A biaxial molecular magnet of spin 7/2 in a tilted field: bounds from sums of squares

A giant spin has the anisotropy D S_z² + E′(S_x² − S_y²), with D = −1 and E′ = −0.2, so that z is its easy axis and y its hard one. The Zeeman field is (8, 0, 4). On the 8 states of S = 7/2, with [S_x, S_y] = iS_z,
H = −0.2 S_x² + 0.2 S_y² − S_z² − 8 S_x − 4 S_z.
Bound the lowest eigenvalue E.

Bounds are rounded outwards (lower ones down, upper ones up). Gaps and percentages come from the printed numbers, unless stated otherwise.

A coherent state along the unit vector n has ⟨S_x²⟩ = 10.5 n_x² + 1.75, so ⟨H⟩ = −2.1 n_x² + 2.1 n_y² − 10.5 n_z² − 28 n_x − 14 n_z − 1.75. At n = (√0.5511, 0, 0.67), E ≤ −37.786. At the unrounded minimum the curvatures of ⟨H⟩/S are 8.1256 and 13.173, so harmonic fluctuations would lower its −37.7869 by (√13.173 − √8.1256)²/4, to −37.9386 (uncertified). With m the projection on the unrounded best n, the states m = 5/2 and 3/2 lie 10.6 and 20.6 above m = 7/2, and |⟨7/2|H|3/2⟩| ≈ 1.93. Mixing m ≥ 3/2 gives E ≤ −37.9669 and m ≥ −1/2 gives E ≤ −37.9740.

Berezin–Lieb. H is an integral over coherent-state projectors, which resolve the identity, of a function found by S_x → 4.5 n_x and S_x² → 4.5·5 n_x² − 2.25. So E is at least that function's minimum on the sphere. The function is −4.5 n_x² + 4.5 n_y² − 22.5 n_z² − 36 n_x − 18 n_z + 2.25. Adding 33.75 (n² − 1) and completing squares, E ≥ 2.25 − 33.75 − 18²/29.25 − 9²/11.25 ≥ −49.777.

Real squares. Adding 1.69 times the Casimir S_x² + S_y² + S_z² = 15.75 gives H + 26.6175 = 1.49 S_x² + 1.89 S_y² + 0.69 S_z² − 8 S_x − 4 S_z. Completing each square, E ≥ −26.6175 − 4²/1.49 − 2²/0.69 ≥ −43.153. Equality would need the sharp values S_x ≈ 2.68, S_y = 0 and S_z ≈ 2.90, against ΔS_x ΔS_y ≥ |⟨S_z⟩|/2 ≈ 1.45.

Complex squares are positive too, and bring in the commutators:
A = 1.401 S_x + 1.265 iS_y − 3.6855, A†A = 1.962801 S_x² + 1.600225 S_y² − 10.326771 S_x − 1.772265 S_z + 13.58291025,
B = 0.601 S_z − 0.629 iS_y − 1.3675, B†B = 0.395641 S_y² + 0.361201 S_z² − 0.378029 S_x − 1.643735 S_z + 1.87005625.
With 1.601 times the Casimir,
H + 25.21575 = 1.401 S_x² + 1.801 S_y² + 0.601 S_z² − 8 S_x − 4 S_z = A†A/1.401 + B†B/0.601 + r S_y² − 3.6855²/1.401 − 1.3675²/0.601,
where r = 1.801 − 1.265²/1.401 − 0.629²/0.601 ≈ 0.00049 > 0. So E ≥ −25.21575 − 3.6855²/1.401 − 1.3675²/0.601 ≥ −38.023.

Diagonalization gives E ≤ −37.974320, which is about 0.187 below the best coherent state's −37.7869. Gaps are shares of that 0.187. The ground state's unrounded moments give ⟨A†A/1.401⟩ ≈ 0.026, ⟨B†B/0.601⟩ ≈ 0.022 and ⟨r S_y²⟩ ≈ 0.00067. The harmonic estimate is too high by 19%. The best sums of squares of polynomials of degree d in the spin give these bounds, beside the (uncertified) moments of their dual solutions. Each row has its own certificate, which isn't printed, so d = 1 can beat the rounded squares above.
d | operators | E ≥ | gap | ⟨S_x²⟩ | ⟨S_y²⟩ | ⟨S_z²⟩ | ⟨S_x⟩ | ⟨S_z⟩ | time
1 | 4 | −38.021854 | 25% | 7.95 | 1.26 | 6.55 | 2.63 | 2.27 | 30 ms
2 | 9 | −37.974322 | 0.0011% | 7.85 | 1.35 | 6.55 | 2.62 | 2.29 | 60 ms
exact | – | −37.974321 | – | 7.85 | 1.35 | 6.55 | 2.62 | 2.29 | –

For other spins, with the linear terms multiplied by S/3.5, the energy, that scale and each method's gap are below. The row S = 7/2 uses the figures above, and the others unrounded ones.
S | E ≤ | scale | Berezin–Lieb | real squares | d = 1 | d = 2
7/2 | −37.974 | 0.187 | 6312% | 2769% | 25% | 0.0011%
7 | −150.005 | 0.368 | 6212% | 2884% | 11% | ≤0.01%
14 | −596.355 | 0.725 | 6210% | 2968% | 5.3% | ≤0.01%